H₄³⁺ as an irregular planar cluster: a two-sided bound from Temple's inequality, with the next level bounded by Sturmians

An electron moves around these fixed nuclei, with positions (x, y, z) in bohr:
  1: charge 1 at (0.1, 0.5, 0)
  2: charge 1 at (−0.4, −0.9, 0)
  3: charge 1 at (1.5, 0, 0)
  4: charge 1 at (−1.2, 0.4, 0)
E is the ground-state energy. In atomic units, without the constant repulsion between the nuclei, H = −∇²/2 + V, where V is the sum over the nuclei of −(charge)/(distance from the nucleus). Write Δ for ∇².
A variational calculation with many Gaussians gives E ≈ −2.6409 (computed). It guides the search, but the proof does not rely on it. The task is to bound E from both sides, without a basis set. Proved bounds are rounded outwards at each step, and the window comes from the printed bounds.

Let E₁ be the next level among states that are even in z, as the lowest one is. On these states (H − E)(H − E₁) ≥ 0, as no level lies between. For a trial state with mean ⟨H⟩ < E₁ and variance σ² = ⟨H²⟩ − ⟨H⟩², that gives
  ⟨H⟩ − σ²/(E₁ − ⟨H⟩) ≤ E ≤ ⟨H⟩ (Temple's inequality).
E₁ may be replaced by a proved lower bound that is still above ⟨H⟩, but not by a variational estimate, which is too high. So first bound E₁ from below.

Let T = (k² − ∇²)/2. By the Birman–Schwinger principle, H has as many levels below −k²/2 as −kT⁻¹V has eigenvalues above k. For one nucleus of charge Z, that operator's eigenvalues are Z/n, and its eigenfunctions are the Sturmians of shell n, which are hydrogen-like orbitals that all have the exponent k. Keep the shells n ≤ N on each nucleus, and raise its other eigenvalues to Z/(N + 1). In the inner product ⟨f|T|g⟩, that gives
  −kT⁻¹V ≤ C + F,
where the number C is the sum of Z/(N + 1) over the nuclei, and F is the sum of Z(1/n − 1/(N + 1)) times the projection on each shell that is kept. F has finite rank, so its eigenvalues are those of a small matrix of the Sturmians' overlaps. These are polynomials times exponentials, such as (1 + kR) exp(−kR) for two 1s Sturmians a distance R apart. If C plus F's second largest eigenvalue on these states is at most k, then E₁ ≥ −k²/2. Here are the smallest such k, rounded up, as shells are added:
  N | size of the matrix | C | k | F's two largest eigenvalues | −k²/2, rounded down
  1 | 4 | 2.000 | 2.51 | 0.643, 0.501 | −3.16
  2 | 16 | 1.333 | 2.08 | 1.138, 0.742 | −2.17
  3 | 40 | 1.000 | 1.97 | 1.487, 0.962 | −1.95
At k = 1.97, the condition was verified in interval arithmetic, which proves E₁ ≥ −1.95.

Terms that are alike share a coefficient, and are written as sums:
  Σ is over all the nuclei
  Σ_B is over nucleus 2
  Σ_K is over the pair (1, 4), 1.3 apart
  Σ_L is over the pair (1, 2), 1.5 apart
  Σ_M is over the pair (1, 3), 1.5 apart
  Σ_N is over the pair (2, 4), 1.5 apart
  Σ_O is over the pair (2, 3), 2.1 apart
  Σ_T is over the triple (1, 2, 4)
Inside a sum, a, b and d are the electron's distances from the first, second and third nucleus. So |∇a| = 1 and Δa = 2/a, and c = ∇a·∇b is the cosine of the angle between the directions to the two nuclei. Also r² = x² + y² + z².

Now take ψ = P, with P a combination of Slater-like functions, so that Hψ = VP − ΔP/2. The variance is the mean square of Hψ/ψ − ⟨H⟩, the deviation of the local energy. The tables of regions show where that is large, but do not steer the search. Each round scans a fixed list of functions, with exponents and constants sized from the variational calculation, skipping any that are nearly combinations of those in use. Of the candidates that do not raise ⟨H⟩ too far, it keeps the one that gives the least σ². The others shown are sampled afterwards, favouring a low σ² or ⟨H⟩ but leaving out near-ties with the one kept. These rounds are only computed, and the last state is then treated rigorously.

Using the computed E, draw an exponent at random near 0.9√(−2E), and round it. Start with equal orbitals on all the nuclei, P = Σ(exp(−2.2a)).
Then ⟨H⟩ ≈ −2.35 and σ² ≈ 3.8. Temple's correction is about 3.8/0.40 ≈ 9.5.

Round 1. The variance comes from these regions:
  region | probability | share of σ² | mean deviation there
  within 0.5 of nucleus 1 | 9% | 17% | 0.8
  within 0.5 of nucleus 2 | 8% | 22% | 1.6
  within 0.5 of nucleus 3 | 7% | 26% | 2.2
  within 0.5 of nucleus 4 | 8% | 22% | 1.5
  elsewhere | 68% | 13% | −0.7
Some of the candidates have these Laplacians:
  f = Σ_L(exp(−1.1a − 2.2b)), Δf = Σ_L((−2.2/a − 4.4/b + 1.21(5 + 4c)) exp(−1.1a − 2.2b)).
  f = exp(−2.2√(3 + r²)), Δf = (4.84r²/(3 + r²) + 2.2r²/((3 + r²)√(3 + r²)) − 6.6/√(3 + r²)) exp(−2.2√(3 + r²)).
  f = Σ_N((b − a) exp(−2.2b)), Δf = Σ_N((−2/a + 2/b − 8.8 + 4.4a/b − 4.84a + 4.84b + 4.4c) exp(−2.2b)).
  f = Σ_N((a + b) exp(−1.1a − 1.1b)), Δf = Σ_N((2/a − 2.2(a + b)/a + 2/b − 2.2(a + b)/b − 4.4(1 + c) + 2.42(1 + c)(a + b)) exp(−1.1a − 1.1b)).
  f = x exp(−4√(1 + r²)), Δf = (16r²x/(1 + r²) + 4r²x/((1 + r²)√(1 + r²)) − 20x/√(1 + r²)) exp(−4√(1 + r²)).
With the coefficients that minimize σ² for each of the 90 candidates, the results include:
  function | its coefficient | ⟨H⟩ | σ²
  Σ_L(exp(−1.1a − 2.2b)) | no gain (meaning under about 1%)
  exp(−2.2√(3 + r²)) | 70 | −2.614 | 0.115
  Σ_N((b − a) exp(−2.2b)) | 0.35 | −2.378 | 3.19
  Σ_N((a + b) exp(−1.1a − 1.1b)) | 7.5 | −2.477 | 0.230
  x exp(−4√(1 + r²)) | −22 | −2.331 | 3.70
Keep exp(−2.2√(3 + r²)). Rounded, P = Σ(exp(−2.2a)) + 70 exp(−2.2√(3 + r²)).
Then ⟨H⟩ ≈ −2.61 and σ² ≈ 0.11. Temple's correction is about 0.11/0.66 ≈ 0.17.

Round 2. The variance comes from these regions:
  region | probability | share of σ² | mean deviation there
  within 0.5 of nucleus 1 | 8% | 25% | −0.5
  within 0.5 of nucleus 2 | 5% | 5% | −0.25
  within 0.5 of nucleus 3 | 2% | 22% | 0.3
  within 0.5 of nucleus 4 | 3% | 12% | −0.2
  in between | 81% | 35% | 0.06
  over 2 from every nucleus | 1% | 1% | 0.19
Some of the candidates have these Laplacians:
  f = Σ_K(exp(−2.2a)/(3 + b)), Δf = Σ_K((−4.4/(a(3 + b)) + 4.84/(3 + b) − 2/(b(3 + b)²) + 4.4c/(3 + b)² + 2/(3 + b)³) exp(−2.2a)).
  f = Σ_K((a + b)² exp(−1.1a − 1.1b)), Δf = Σ_K((4(a + b)/a − 2.2(a + b)²/a + 4(a + b)/b − 2.2(a + b)²/b + 4(1 + c) − 8.8(1 + c)(a + b) + 2.42(1 + c)(a + b)²) exp(−1.1a − 1.1b)).
  f = Σ_B(exp(−6a)), Δf = Σ_B((36 − 12/a) exp(−6a)).
  f = Σ_K(exp(−1.1a − 2.2b)), Δf = Σ_K((−2.2/a − 4.4/b + 1.21(5 + 4c)) exp(−1.1a − 2.2b)).
With the coefficients that minimize σ² for each of the 89 candidates, the results include:
  function | its coefficient | ⟨H⟩ | σ²
  Σ_K(exp(−2.2a)/(3 + b)) | 3.4 | −2.618 | 0.0761
  Σ_K((a + b)² exp(−1.1a − 1.1b)) | −0.14 | −2.614 | 0.113
  Σ_B(exp(−6a)) | no gain
  Σ_K(exp(−1.1a − 2.2b)) | no gain
  Σ_T(exp(−0.74a − 0.74b − 0.74d)) | 7.8 | −2.631 | 0.0591
Keep Σ_T(exp(−0.74a − 0.74b − 0.74d)). Rounded, P = Σ(exp(−2.2a)) + 60 exp(−2.2√(3 + r²)) + 8 Σ_T(exp(−0.74a − 0.74b − 0.74d)).
Then ⟨H⟩ ≈ −2.630 and σ² ≈ 0.060. Temple's correction is about 0.060/0.68 ≈ 0.088.

Round 3. The variance comes from these regions:
  region | probability | share of σ² | mean deviation there
  within 0.5 of nucleus 1 | 8% | 33% | −0.36
  within 0.5 of nucleus 2 | 5% | 3% | −0.12
  within 0.5 of nucleus 3 | 1% | 25% | 0.2
  within 0.5 of nucleus 4 | 5% | 4% | −0.04
  in between | 80% | 35% | 0.04
  over 2 from every nucleus | 1% | under 0.5% | 0.10
Some of the candidates have these Laplacians:
  f = Σ_M(exp(−2.2a − 1.1b)), Δf = Σ_M((−4.4/a − 2.2/b + 1.21(5 + 4c)) exp(−2.2a − 1.1b)).
  f = Σ_M(exp(−2.2a)/(1 + b)), Δf = Σ_M((−4.4/(a(1 + b)) + 4.84/(1 + b) − 2/(b(1 + b)²) + 4.4c/(1 + b)² + 2/(1 + b)³) exp(−2.2a)).
  f = Σ_K((a + b) exp(−1.1a − 1.1b)), Δf = Σ_K((2/a − 2.2(a + b)/a + 2/b − 2.2(a + b)/b − 4.4(1 + c) + 2.42(1 + c)(a + b)) exp(−1.1a − 1.1b)).
With the coefficients that minimize σ² for each of the 88 candidates, the results include:
  function | its coefficient | ⟨H⟩ | σ²
  Σ_M(exp(−2.2a − 1.1b)) | 3.5 | −2.635 | 0.0333
  Σ_K(exp(−2.2a)/(3 + b)) | 3.0 | −2.634 | 0.0384
  Σ_M(exp(−2.2a)/(1 + b)) | 1.9 | −2.635 | 0.0342
  Σ_K((a + b) exp(−1.1a − 1.1b)) | 1.1 | −2.630 | 0.0542
Keep Σ_M(exp(−2.2a − 1.1b)). Rounded, P = Σ(exp(−2.2a)) + 70 exp(−2.2√(3 + r²)) + 9 Σ_T(exp(−0.74a − 0.74b − 0.74d)) + 3.5 Σ_M(exp(−2.2a − 1.1b)).
Then ⟨H⟩ ≈ −2.635 and σ² ≈ 0.034. Temple's correction is about 0.034/0.69 ≈ 0.049.

Round 4. The variance comes from these regions:
  region | probability | share of σ² | mean deviation there
  within 0.5 of nucleus 1 | 9% | 13% | −0.13
  within 0.5 of nucleus 2 | 5% | 11% | −0.22
  within 0.5 of nucleus 3 | 2% | 24% | 0.1
  within 0.5 of nucleus 4 | 4% | 5% | −0.14
  in between | 79% | 47% | 0.03
  over 2 from every nucleus | 1% | under 0.5% | 0.10
Some of the candidates have these Laplacians:
  f = Σ_K((a − b)² exp(−1.1a − 1.1b)), Δf = Σ_K((4(a − b)/a − 2.2(a − b)²/a − 4(a − b)/b − 2.2(a − b)²/b + 4(1 − c) + 2.42(1 + c)(a − b)²) exp(−1.1a − 1.1b)).
  f = z² exp(−2.2√(3 + r²))/(3 + r²), Δf = (2/(3 + r²) − 15.4z²/((3 + r²)√(3 + r²)) − 14z²/(3 + r²)² + 4.84r²z²/(3 + r²)² + 11r²z²/((3 + r²)²√(3 + r²)) + 8r²z²/(3 + r²)³) exp(−2.2√(3 + r²)).
  f = Σ_O(exp(−1.76a − 0.44b)), Δf = Σ_O((−3.52/a − 0.88/b + 0.1936(17 + 8c)) exp(−1.76a − 0.44b)).
  f = Σ_O((b − a) exp(−2.2b)), Δf = Σ_O((−2/a + 2/b − 8.8 + 4.4a/b − 4.84a + 4.84b + 4.4c) exp(−2.2b)).
  f = Σ_M(ab exp(−2a − 2b)), Δf = Σ_M((2a/b + 2b/a − 8a − 8b + 2c + 8ab − 4ac − 4bc + 8abc) exp(−2a − 2b)).
With the coefficients that minimize σ² for each of the 87 candidates, the results include:
  function | its coefficient | ⟨H⟩ | σ²
  Σ_M(exp(−2.2a)/(1 + b)) | 0.74 | −2.6351 | 0.0329
  Σ_K((a − b)² exp(−1.1a − 1.1b)) | no gain
  z² exp(−2.2√(3 + r²))/(3 + r²) | −35 | −2.6371 | 0.0285
  Σ_O(exp(−1.76a − 0.44b)) | 1.2 | −2.6338 | 0.0286
  Σ_O((b − a) exp(−2.2b)) | 0.18 | −2.6356 | 0.0223
  Σ_M(ab exp(−2a − 2b)) | 7.6 | −2.6367 | 0.0205
Keep Σ_M(ab exp(−2a − 2b)). Rounded, P = Σ(exp(−2.2a)) + 54 exp(−2.2√(3 + r²)) + 8 Σ_T(exp(−0.74a − 0.74b − 0.74d)) + 4 Σ_M(exp(−2.2a − 1.1b)) + 8 Σ_M(ab exp(−2a − 2b)).
Then ⟨H⟩ ≈ −2.636 and σ² ≈ 0.021. Temple's correction is about 0.021/0.69 ≈ 0.030.

Round 5. The variance comes from these regions:
  region | probability | share of σ² | mean deviation there
  within 0.5 of nucleus 1 | 10% | 14% | −0.06
  within 0.5 of nucleus 2 | 4% | 9% | −0.15
  within 0.5 of nucleus 3 | 2% | 8% | 0.07
  within 0.5 of nucleus 4 | 4% | 13% | −0.05
  in between | 79% | 56% | 0.02
  over 2 from every nucleus | 1% | under 0.5% | 0.04
Some of the candidates have these Laplacians:
  f = Σ_B(exp(−4a)), Δf = Σ_B((16 − 8/a) exp(−4a)).
  f = y² exp(−2.2√(1 + r²))/(1 + r²), Δf = (2/(1 + r²) − 15.4y²/((1 + r²)√(1 + r²)) − 14y²/(1 + r²)² + 4.84r²y²/(1 + r²)² + 11r²y²/((1 + r²)²√(1 + r²)) + 8r²y²/(1 + r²)³) exp(−2.2√(1 + r²)).
  f = Σ_L(b exp(−2.2a)), Δf = Σ_L((2/b − 4.4b/a + 4.84b − 4.4c) exp(−2.2a)).
  f = Σ_N((a + b)² exp(−1.1a − 1.1b)), Δf = Σ_N((4(a + b)/a − 2.2(a + b)²/a + 4(a + b)/b − 2.2(a + b)²/b + 4(1 + c) − 8.8(1 + c)(a + b) + 2.42(1 + c)(a + b)²) exp(−1.1a − 1.1b)).
With the coefficients that minimize σ² for each of the 86 candidates, the results include:
  function | its coefficient | ⟨H⟩ | σ²
  Σ_B(exp(−4a)) | no gain
  y² exp(−2.2√(1 + r²))/(1 + r²) | 6.1 | −2.6387 | 0.0129
  Σ_L(b exp(−2.2a)) | 0.35 | −2.6379 | 0.0153
  Σ_N((a + b)² exp(−1.1a − 1.1b)) | 0.22 | −2.6372 | 0.0179
  Σ_K(exp(−1.1a − 2.2b)) | −0.37 | −2.6366 | 0.0201
  Σ_K((a − b)² exp(−1.1a − 1.1b)) | no gain
Keep y² exp(−2.2√(1 + r²))/(1 + r²). Rounded, P = Σ(exp(−2.2a)) + 50 exp(−2.2√(3 + r²)) + 9 Σ_T(exp(−0.74a − 0.74b − 0.74d)) + 4 Σ_M(exp(−2.2a − 1.1b)) + 8 Σ_M(ab exp(−2a − 2b)) + 6y² exp(−2.2√(1 + r²))/(1 + r²).
Then ⟨H⟩ ≈ −2.639 and σ² ≈ 0.013. Temple's correction is about 0.013/0.69 ≈ 0.019.
One more round still finds a gain, but only five rounds were planned, so stop here.

For the last state kept, integration with interval arithmetic on boxes, with separate bounds at the nuclei and far away, gives −2.6393 ≤ ⟨H⟩ ≤ −2.6381 and σ² ≤ 0.0132. Temple's correction is at most 0.0132/0.688 ≤ 0.0192, which proves −2.6585 ≤ E ≤ −2.6381, a window of 0.020.